Where are the electrons of Pm¹⁶⁺?

Pm¹⁶⁺ (rhodium-like promethium) has 45 electrons and a fixed nucleus, with H = Σᵢ(−½∇ᵢ² − 61/rᵢ) + W (continuum, nonrelativistic, atomic units), where W sums 1/rᵢⱼ over 990 pairs. Let n count the electrons within R of the nucleus. Bound ⟨n⟩ in an exact ground state, of energy E, for R = 0.034, 0.12, 0.38 and 0.99 bohr.

Bounds are rounded outwards (lower ones down, upper ones up). The gap and percentages come from the printed numbers.

The Hartree–Fock determinant [Kr] 4d⁹ ²D gives E ≤ −9572. So for any number t, a lower bound L on H + tn gives, in the ground state, t⟨n⟩ ≥ L − E ≥ L + 9572. Smearing the 45 electrons to Gaussians of width s lowers their repulsion, and their difference from a screening charge (charges q shaped like exp(−r²/a²)) has a positive Coulomb energy. Dropping that square gives Onsager's inequality W ≥ Σᵢu(rᵢ) − D, with u(r) = maxₛ[Σq erf(r/√(a² + s²))/r − 1/(√(2π)s)] and D = ΣΣqq′/√(π(a² + a′²)). That leaves independent electrons, whose lowest levels we add up. At t = 0, (q, a) = (1.7, 0.024), (5.7, 0.07), (16.4, 0.18), (21.2, 0.52) gives D ≤ 3092.23 (the unrounded sum of self-energies near 48.0, 185, 596, 345 and cross terms near 148, 173, 78.1, 546, 260, 713). At a few radii, with one term for each Gaussian and the smeared electron's self-energy last, adding the terms as rounded:

r | best s | u(r) | screened charge 61 − ru
0.01 | 0.016 | 64 + 89 + 102 + 46 − 25 = 276 | 58.2
0.02 | 0.018 | 56 + 87 + 102 + 46 − 22 = 269 | 55.6
0.05 | 0.028 | 32.1 + 74.3 + 99.1 + 45.8 − 14.2 = 237.1 | 49.1
0.1 | 0.042 | 16.9 + 52.3 + 91.2 + 45.3 − 9.5 = 196.2 | 41.4
0.2 | 0.070 | 8.5 + 28.4 + 70.3 + 43.5 − 5.7 = 145.0 | 32.0
0.5 | 0.17 | 3.40 + 11.40 + 32.66 + 34.08 − 2.35 = 79.19 | 21.4
1 | 0.36 | 1.70 + 5.70 + 16.39 + 20.66 − 1.11 = 43.34 | 17.7

Lower bounds on the filled levels of −½∇² − 61/r + u are 1s² −1597.93, 2s² −266.48, 2p⁶ −254.86, 3s² −69.98, 3p⁶ −64.64, 3d¹⁰ −54.38, 4s² −24.27, 4p⁶ −22.12, 4d⁹ −18.19, so E ≥ −6674.55 − 3092.23 ≥ −9767. That gap, 195 or 2.0% of the upper bound's size, gets divided by t, so t can't be small, while a large t distorts the atom.

The term tn is a barrier of radius R for t > 0, which bounds the count from below, and a well for t < 0, which bounds it from above. The screening is refitted each time. The table has the best t tried from a round series, and, if that gives information, a smaller and a larger one.

R | t | L | count
0.034 | 500 | −8814 | ≥ 1.5
0.034 | 1000 | −7997 | ≥ 1.5
0.034 | 2000 | −6910 | ≥ 1.3
0.034 | −300 | −10407 | ≤ 2.8
0.034 | −700 | −11356 | ≤ 2.6
0.034 | −1500 | −13741 | ≤ 2.8
0.12 | 70 | −9093 | ≥ 6.8
0.12 | 150 | −8398 | ≥ 7.8
0.12 | 300 | −7384 | ≥ 7.2
0.12 | −70 | −10509 | ≤ 13.4
0.12 | −150 | −11460 | ≤ 12.6
0.12 | −300 | −13604 | ≤ 13.5
0.38 | 20 | −9213 | ≥ 17.9
0.38 | 50 | −8442 | ≥ 22.6
0.38 | 100 | −7564 | ≥ 20.0
0.38 | −20 | −10346 | ≤ 38.7
0.38 | −50 | −11345 | ≤ 35.5
0.38 | −100 | −13355 | ≤ 37.9
0.99 | 15 | −9136 | ≥ 29.0
0.99 | 30 | −8648 | ≥ 30.8
0.99 | 70 | −7519 | ≥ 29.3
0.99 | −700 | −41248 | ≤ 45.3 (no information)

For the barrier of height 150 and radius 0.12, (q, a) = (1.7, 0.025), (4.4, 0.073), (17.3, 0.2), (21.4, 0.55) gives D ≤ 2738.43 and, per electron, the lower bounds 1s² −1477.28, 2s² −196.11, 2p⁶ −167.81, 3s² −60.86, 3p⁶ −55.40, 3d¹⁰ −52.24, 4s² −22.57, 4p⁶ −20.60, 4d⁹ −17.79, so H + tn ≥ −5659.01 − 2738.43 ≥ −8398. Hence ⟨n⟩ ≥ (−8398 + 9572)/150 ≥ 7.8. Keeping the screening of t = 0 would give only 7.6.

For the well of depth 150 and radius 0.12, (q, a) = (1.7, 0.024), (8.8, 0.075), (14.4, 0.17), (19.9, 0.48) gives D ≤ 3541.67 and, per electron, the lower bounds 1s² −1716.04, 2p⁶ −358.64, 2s² −356.89, 3s² −73.52, 3d¹⁰ −69.48, 3p⁶ −67.59, 4s² −24.79, 4p⁶ −22.62, 4d⁹ −20.84, so H + tn ≥ −7917.94 − 3541.67 ≥ −11460. Hence ⟨n⟩ ≤ (−11460 + 9572)/(−150) ≤ 12.6. Keeping the screening of t = 0 would give only 12.9.

Taking the best rows, and that the count lies between 0 and 45:

R | subshells with ⟨r⟩ < R | determinant's count | certified count | enclosed charge 61 − ⟨n⟩
0.034 | 1s | 2.0 | 1.5 to 2.6 | 58.4 to 59.5
0.12 | 1s 2s 2p | 9.9 | 7.8 to 12.6 | 48.4 to 53.2
0.38 | 1s 2s 2p 3s 3p 3d | 27.9 | 22.6 to 35.5 | 25.5 to 38.4
0.99 | 1s 2s 2p 3s 3p 3d 4s 4p 4d | 44.0 | 30.8 to 45.0 | 16.0 to 30.2

The intervals span 55%, 48%, 46% and 32% of the determinant's counts. On average at most 14.2 electrons lie beyond 0.99 bohr.